Free energy of the spin-½ Heisenberg model in a field on the stacked honeycomb lattice with two types of bond at T = 5

The infinite stacked honeycomb lattice has sites A and B in each cell (x,y,z). With a bare letter meaning cell 0, the bonds of type 1 are the translates of A–A(0,0,1), A–B, A–B(−1,0,0) and B–B(0,0,1); those of type 2 are the translates of A–B(0,−1,0). Each site has Pauli matrices σ = (X, Y, Z), and H is the sum of −σᵢ·σⱼ over bonds of type 1, (1/2) σᵢ·σⱼ over bonds of type 2 and −Zᵢ over sites. Bound f = −T ln tr e^(−H/T) per site.

Bounds are rounded outwards (lower ones down, upper ones up). Gaps and their scale Δ come from the printed numbers, and Δ is rounded up.

Cover the lattice with copies of a tile of N sites. The product of their Gibbs states gives Nf ≤ −T ln tr e^(−H_tile/T) + ⟨cut bonds⟩ (Gibbs–Bogoliubov).

The tile 1 = A, 2 = B has these levels, with Sᶻ = ΣZᵢ/2.
total spin 0: 3
total spin 1: −1
These are without the field, which adds −2 Sᶻ.
The trace is e^(3/5) + e^(1/5) + e^(−1/5) + e^(−3/5) ≈ 4.41106, and the cut bonds add −0.12936, so f ≤ −3.7749.

The tile 1 = A, 2 = B, 3 = A(0,0,1), 4 = B(0,0,1), repeated by (1,0,0), (0,1,0) and (0,0,2), has these levels.
total spin 0: 0, 8
total spin 1: 0 (×2), 4
total spin 2: −4
These are without the field, which adds −2 Sᶻ.
The trace is e^(8/5) + e^(6/5) + e^(4/5) + 3e^(2/5) + 4 + … ≈ 21.938, and the cut bonds add −0.2150, so f ≤ −3.9140.

The tile 1 = A(0,0,−1), 2 = B(0,0,−1), 3 = A, 4 = B, 5 = A(0,0,1), 6 = B(0,0,1), repeated by (1,0,0), (0,1,0) and (0,0,3), has these levels.
total spin 0: the characteristic polynomial has the factor E³ − 15E² + 27E + 51, and the levels are −1.128, 1, 3.611, 5, 12.518
total spin 1: the characteristic polynomial has the factor E⁴ − 10E³ − 8E² + 138E + 7, and the levels are −3.486, 2 − √17, −1, −0.051, 3, 4.296, 5, 2 + √17, 9.241
total spin 2: −5, −3, −1 (×2), 3
total spin 3: −7
These are without the field, which adds −2 Sᶻ.
With them unrounded, the trace is e^(13/5) + e^(11/5) + 2e^(9/5) + 3e^(7/5) + e^(1.10) + … ≈ 109.234, and the cut bonds add −0.27472, so f ≤ −3.9570.

These are the bounds from the tiles found to keep the most squared coupling, with times that leave out that search.
N | bonds kept | f ≤ | time
2 | 1 of 5 | −3.7749 | 0.01 s
4 | 4 of 10 | −3.9140 | 0.02 s
6 | 7 of 15 | −3.9570 | 0.03 s
8 | 10 of 20 | −3.9782 | 0.05 s
10 | 13 of 25 | −3.9893 | 0.2 s
12 | 17 of 30 | −4.0185 | 3 s

Now order the sites by z, then y, then x, then letter. Give each a shield, a few earlier sites, and let h be its bonds to earlier sites plus its field. By strong subadditivity, f is at least the mean over sites of ⟨h⟩ − T[S(site and shield) − S(shield)]. Each term alone is at least −T ln λmax(R), where R is e^(−h/T) traced over the site.
A has the earlier neighbours B(−1,0,0), B(0,−1,0), A(0,0,−1), and R has eigenvalues 2.031, 2.114, 2.171, 2.187, 2.285, 2.398, 2.469, 2.694. Its shield then grows by B(0,0,−1), A(1,0,−1).
B has the earlier neighbours A, B(0,0,−1), and R has eigenvalues 2.040, 2.175, 2.331, 2.491. Its shield then grows by A(1,0,−1), B(1,−1,0), A(0,1,−1).
So −(5/2) ln(2.694 × 2.491) gives f ≥ −4.76. The Markov entropy decomposition instead minimizes that mean over density matrices that agree wherever their images under H's symmetries overlap, with shields grown to k sites. Its gap to the best tiling's f ≤ −4.0185 is given relative to Δ = 0.745, the most that the best lower bound lets f lie below −T ln 2.
k | unknown averages | f ≥ | gap/Δ | time
2 | 40 | −4.3844 | 49% | 0.2 s
3 | 55 | −4.2714 | 34% | 0.2 s
4 | 226 | −4.2410 | 30% | 0.8 s
5 | 912 | −4.2098 | 26% | 5 s

These are some uncertified averages in the density matrices that attain those bounds.
average | k = 2 | k = 3 | k = 5
⟨XX⟩ on A, A(0,0,1) | 0.201 | 0.173 | 0.153
⟨ZZ⟩ on A, A(0,0,1) | 0.248 | 0.242 | 0.241
⟨XX⟩ on A, B | 0.201 | 0.176 | 0.154
⟨ZZ⟩ on A, B | 0.248 | 0.240 | 0.242
⟨XX⟩ on A, B(0,−1,0) | −0.194 | −0.180 | −0.115
⟨ZZ⟩ on A, B(0,−1,0) | −0.056 | −0.039 | 0.013
⟨Z⟩ on A | 0.285 | 0.307 | 0.326
⟨ZZ⟩ on B(−1,0,0), B(0,−1,0) | −0.216 | −0.188 | 0.054
⟨ZZ⟩ on B(−1,0,0), A(0,0,−1) | 0.335 | 0.215 | 0.167

For comparison, the high-temperature series −T ln 2 − (59/16)T⁻¹ + (3/16)T⁻² + (899/384)T⁻³ is no bound. It is set beside the bounds on f here.
T | k = 4 ≥ | tiles ≤ | series
20 | −14.056 | −13.995 | −14.047
10 | −7.319 | −7.198 | −7.296
5 | −4.241 | −4.018 | −4.177
5/2 | −3.143 | −2.881 | −3.028
5/4 | −2.880 | −2.737 | −2.498